Casimir bounds for a Heisenberg magnet in a field on an infinite decorated chain of three sites per cell

Site i has spin sᵢ and spin vector Sᵢ (ħ = 1). H is the sum of h over all shifts of the site numbers by multiples of 3. Enclose the ground-state energy per cell, e₀, for
  (a) h = S₁·S₂ + S₁·S₃ + S₁·S₄ + S₁·S₅ + S₂·S₅ − 8(S₁ᶻ + S₂ᶻ + S₃ᶻ), with spin 2 on site 1; 3/2 on site 2; 1 on site 3
  (b) h = 4S₁·S₂ + 4S₁·S₃ + 3S₁·S₄ + 4S₁·S₅ + S₂·S₅ − 9(S₁ᶻ + S₂ᶻ + S₃ᶻ), with all spins 1/2

Bounds are rounded outwards (lower ones down, upper ones up). Percentages come from the rounded numbers as printed.

(a) Giving each term its own lowest eigenvalue, e₀ ≥ −231/4. Larger blocks can do better, and the addition of angular momenta solves some of them. Translates of a term count as the same term.

Two groups of sites whose spins add up to p and q have, at total spin S, a scalar product of at least [S(S+1) − p(p+1) − q(q+1)]/2. When a block's field μ equals one of its allowed values of S, S(S+1)/2 − μS is least there. Allowing single bonds to take shares of the field, write h as the sum of the left sides in
  6(−S₃ᶻ) ≥ −6
  S₄·S₁ − (S₁ + S₄)ᶻ ≥ (2 − 2·6)/2 − 1 = −6
  S₁·S₂ − (3/2)(S₁ + S₂)ᶻ ≥ (15/4 − 6 − 15/4)/2 − 9/4 = −21/4
  S₁·S₃ − 2(S₁ + S₃)ᶻ ≥ (6 − 6 − 2)/2 − 4 = −5
  S₁·S₅ − (5/2)(S₁ + S₅)ᶻ ≥ (35/4 − 6 − 15/4)/2 − 25/4 = −27/4
  S₅·S₂ − 2(S₂ + S₅)ᶻ ≥ (6 − 2·(15/4))/2 − 4 = −19/4
The shared terms add up: −6 − 1·2 = −8 for S₃ᶻ; −1·2 − 1·(3/2) − 1·2 − 1·(5/2) = −8 for S₁ᶻ; −1·(3/2) − 1·(5/2) − 1·4 = −8 for S₂ᶻ. So e₀ ≥ −135/4 = −33.75.

Allowing stars (a site with some of its neighbours), write h as the sum of the left sides in
  5(−S₃ᶻ) ≥ −5
  S₅·S₂ − 2(S₂ + S₅)ᶻ ≥ −19/4
  S₄·(S₁ + S₆) − 3(S₁ + S₄ + S₆)ᶻ ≥ (12 − 6 − 12)/2 − 9 = −12
  S₁·(S₂ + S₅) − 2(S₁ + S₂ + S₅)ᶻ ≥ (6 − 6 − 12)/2 − 4 = −10
Here −5 − 1·3 = −8 for S₃ᶻ; −1·4 − 1·4 = −8 for S₂ᶻ; −1·6 − 1·2 = −8 for S₁ᶻ. So e₀ ≥ −127/4 = −31.75.

Over all pairs of a group with total spin S, Σ Sᵢ·Sⱼ = [S(S+1) − Σ sᵢ(sᵢ+1)]/2. Allowing fully connected groups, write h as the sum of the left sides in
  6(−S₃ᶻ) ≥ −6
  S₁·S₃ − 2(S₁ + S₃)ᶻ ≥ −5
  (1/2)[S₅·S₂ − 2(S₂ + S₅)ᶻ] ≥ (1/2)[(6 − 2·(15/4))/2 − 4] = −19/8
  (1/2)[S₅·S₂ − 3(S₂ + S₅)ᶻ] ≥ (1/2)[(12 − 2·(15/4))/2 − 9] = −27/8
  (1/2)[S₁·S₄ + S₁·S₅ + S₄·S₅ − (5/2)(S₁ + S₄ + S₅)ᶻ] ≥ (1/2)[(35/4 − 2·6 − 15/4)/2 − 25/4] = −39/8
  (1/2)[S₁·S₄ + S₁·S₅ + S₄·S₅ − (7/2)(S₁ + S₄ + S₅)ᶻ] ≥ (1/2)[(63/4 − 2·6 − 15/4)/2 − 49/4] = −49/8
Here −6 − 1·2 = −8 for S₃ᶻ; −1·2 − (1/2)·5 − (1/2)·7 = −8 for S₁ᶻ; 1/2 + 1/2 = 1 for S₂·S₅, S₁·S₄, S₁·S₅, S₁·S₂; −(1/2)·4 − (1/2)·6 − (1/2)·(5/2) − (1/2)·(7/2) = −8 for S₂ᶻ. So e₀ ≥ −111/4 = −27.75. Allowing bipartite blocks (two groups with every bond between them) gains nothing.

For an upper bound, take the state, repeated every six sites, with
  S₇ and S₄ + S₈ + S₁₁ (spin 5) coupled to spin 5 up, with scalar product −3 and ⟨S₄ᶻ⟩ = 9/5, ⟨S₇ᶻ⟩ = 1/2, ⟨S₈ᶻ⟩ = ⟨S₁₁ᶻ⟩ = 27/20
  S₃ᶻ = S₆ᶻ = 1
In a group of sites at its largest spin p, Sᵢ acts as sᵢ/p times the group's spin, and an inner bond gives sᵢsⱼ. The moments follow from a rule: if spins p and q are coupled to total spin S with Sᶻ = S, the first has the mean z component [S(S+1) + p(p+1) − q(q+1)]/(2S + 2). A bond between separate factors of the state gives ⟨Sᵢᶻ⟩⟨Sⱼᶻ⟩. Two cells give e₀ ≤ [−9/10 + 1/2 + (1/2)·(9/5) − 9/10 + 9/4 + (9/5)·(27/20) + 9/5 − 6/5 + 3 + (27/20)·(27/20) − 8·7]/2 ≤ −23.1487.

Hence −27.75 ≤ e₀ ≤ −23.1487, a gap of 20% of the trial energy's depth below the spectrum's mean (at 0).

(b) Term by term, e₀ ≥ −51/2.

If the spins of two groups of sites add up to p ≥ q, the scalar product of their spin vectors is at least −q(p + 1). Allowing single bonds to take shares of the field, write h as the sum of the left sides in
  2(−S₂ᶻ) ≥ −1
  5(−S₃ᶻ) ≥ −5/2
  3S₄·S₁ ≥ −3·(1/2)·(3/2) = −9/4
  3S₁·S₂ ≥ −9/4
  S₁·S₂ − (S₁ + S₂)ᶻ ≥ (2 − 2·(3/4))/2 − 1 = −3/4
  4[S₁·S₃ − (S₁ + S₃)ᶻ] ≥ 4[(2 − 2·(3/4))/2 − 1] = −3
  4[S₁·S₅ − (S₁ + S₅)ᶻ] ≥ −3
  S₅·S₂ − (S₂ + S₅)ᶻ ≥ −3/4
Here −2 − 1 − 4 − 1·2 = −9 for S₂ᶻ; −5 − 4 = −9 for S₃ᶻ; 3 + 1 = 4 for S₁·S₂; −1 − 4 − 4 = −9 for S₁ᶻ. So e₀ ≥ −31/2 = −15.5.

Allowing stars, write h as the sum of the left sides in
  3(−S₃ᶻ) ≥ −3/2
  (3/4)[S₄·S₁ − (S₁ + S₄)ᶻ] ≥ (3/4)[(2 − 2·(3/4))/2 − 1] = −9/16
  (3/2)[S₁·S₅ − (S₁ + S₅)ᶻ] ≥ (3/2)[(2 − 2·(3/4))/2 − 1] = −9/8
  (3/4)[S₅·S₂ − (S₂ + S₅)ᶻ] ≥ −9/16
  (11/4)[S₁·(S₂ + S₃) − (3/2)(S₁ + S₂ + S₃)ᶻ] ≥ (11/4)[(15/4 − 3/4 − 2)/2 − 9/4] = −77/16
  (5/4)[S₁·(S₃ + S₅) − (3/2)(S₁ + S₃ + S₅)ᶻ] ≥ (5/4)[(15/4 − 3/4 − 2)/2 − 9/4] = −35/16
  (9/8)S₄·(S₁ + S₅ + S₇ + S₈) ≥ −(9/8)·(1/2)·3 = −27/16
  (1/8)S₅·(S₁ + S₂ + S₄ + S₈) ≥ −(1/8)·(1/2)·3 = −3/16
Here −3 − (11/4)·(3/2) − (5/4)·(3/2) = −9 for S₃ᶻ; 3/4 + (9/8)·2 = 3 for S₁·S₄; −(3/4)·2 − 3/2 − (11/4)·(3/2) − (5/4)·(3/2) = −9 for S₁ᶻ; 3/2 + 5/4 + 9/8 + 1/8 = 4 for S₁·S₅; −3/2 − (3/4)·2 − (11/4)·(3/2) − (5/4)·(3/2) = −9 for S₂ᶻ; 3/4 + (1/8)·2 = 1 for S₂·S₅; 11/4 + 9/8 + 1/8 = 4 for S₁·S₂; 11/4 + 5/4 = 4 for S₁·S₃. So e₀ ≥ −101/8 = −12.625.

Allowing fully connected groups, write h as the sum of the left sides in
  (16/5)(−S₃ᶻ) ≥ −8/5
  (2/5)[S₁·S₃ − (S₁ + S₃)ᶻ] ≥ (2/5)[(2 − 2·(3/4))/2 − 1] = −3/10
  S₅·S₂ − (S₂ + S₅)ᶻ ≥ −3/4
  (2/5)S₄·(S₁ + S₇) ≥ −(2/5)·(1/2)·2 = −2/5
  (9/5)[S₁·(S₂ + S₃) − (3/2)(S₁ + S₂ + S₃)ᶻ] ≥ (9/5)[(15/4 − 3/4 − 2)/2 − 9/4] = −63/20
  (9/5)[S₁·(S₃ + S₅) − (3/2)(S₁ + S₃ + S₅)ᶻ] ≥ −63/20
  (17/15)[S₁·S₄ + S₁·S₅ + S₄·S₅] ≥ (17/15)(3/4 − 3·(3/4))/2 = −17/20
  (16/15)[S₁·S₄ + S₁·S₅ + S₄·S₅ − (3/2)(S₁ + S₄ + S₅)ᶻ] ≥ (16/15)[(15/4 − 3·(3/4))/2 − 9/4] = −8/5
Here −16/5 − 2/5 − (9/5)·(3/2) − (9/5)·(3/2) = −9 for S₃ᶻ; 2/5 + 9/5 + 9/5 = 4 for S₁·S₃; −2/5 − (9/5)·(3/2) − (9/5)·(3/2) − (16/15)·3 = −9 for S₁ᶻ; −1·2 − (9/5)·(3/2) − (9/5)·(3/2) − (16/15)·(3/2) = −9 for S₂ᶻ; (2/5)·2 + 17/15 + 16/15 = 3 for S₁·S₄; 9/5 + 17/15 + 16/15 = 4 for S₁·S₂, S₁·S₅. So e₀ ≥ −59/5 = −11.8. Allowing bipartite blocks gains nothing.

For an upper bound, take the state, repeated every six sites, with
  S₂ + S₃ + S₄ + S₅ (spin 2) and S₁ coupled to spin 3/2 up, with scalar product −3/2 and ⟨S₁ᶻ⟩ = −3/10, ⟨S₂ᶻ⟩ = ⟨S₃ᶻ⟩ = ⟨S₄ᶻ⟩ = ⟨S₅ᶻ⟩ = 9/20
  S₆ᶻ = 1/2
Two cells give e₀ ≤ [4·(−3/8) + 4·(−3/8) + 3·(−3/8) + 4·(−3/8) + 1/4 + 4·(1/4) + 4·(9/20)·(1/2) + 3·(9/20)·(−3/10) + 4·(9/20)·(9/20) + (9/20)·(9/20) − 9·2]/2 = −8347/800 ≤ −10.4337.

Hence −11.8 ≤ e₀ ≤ −10.4337, a gap of 13% of the trial energy's depth below the spectrum's mean (at 0). A ring of 12 sites gives −10.643 (uncertified).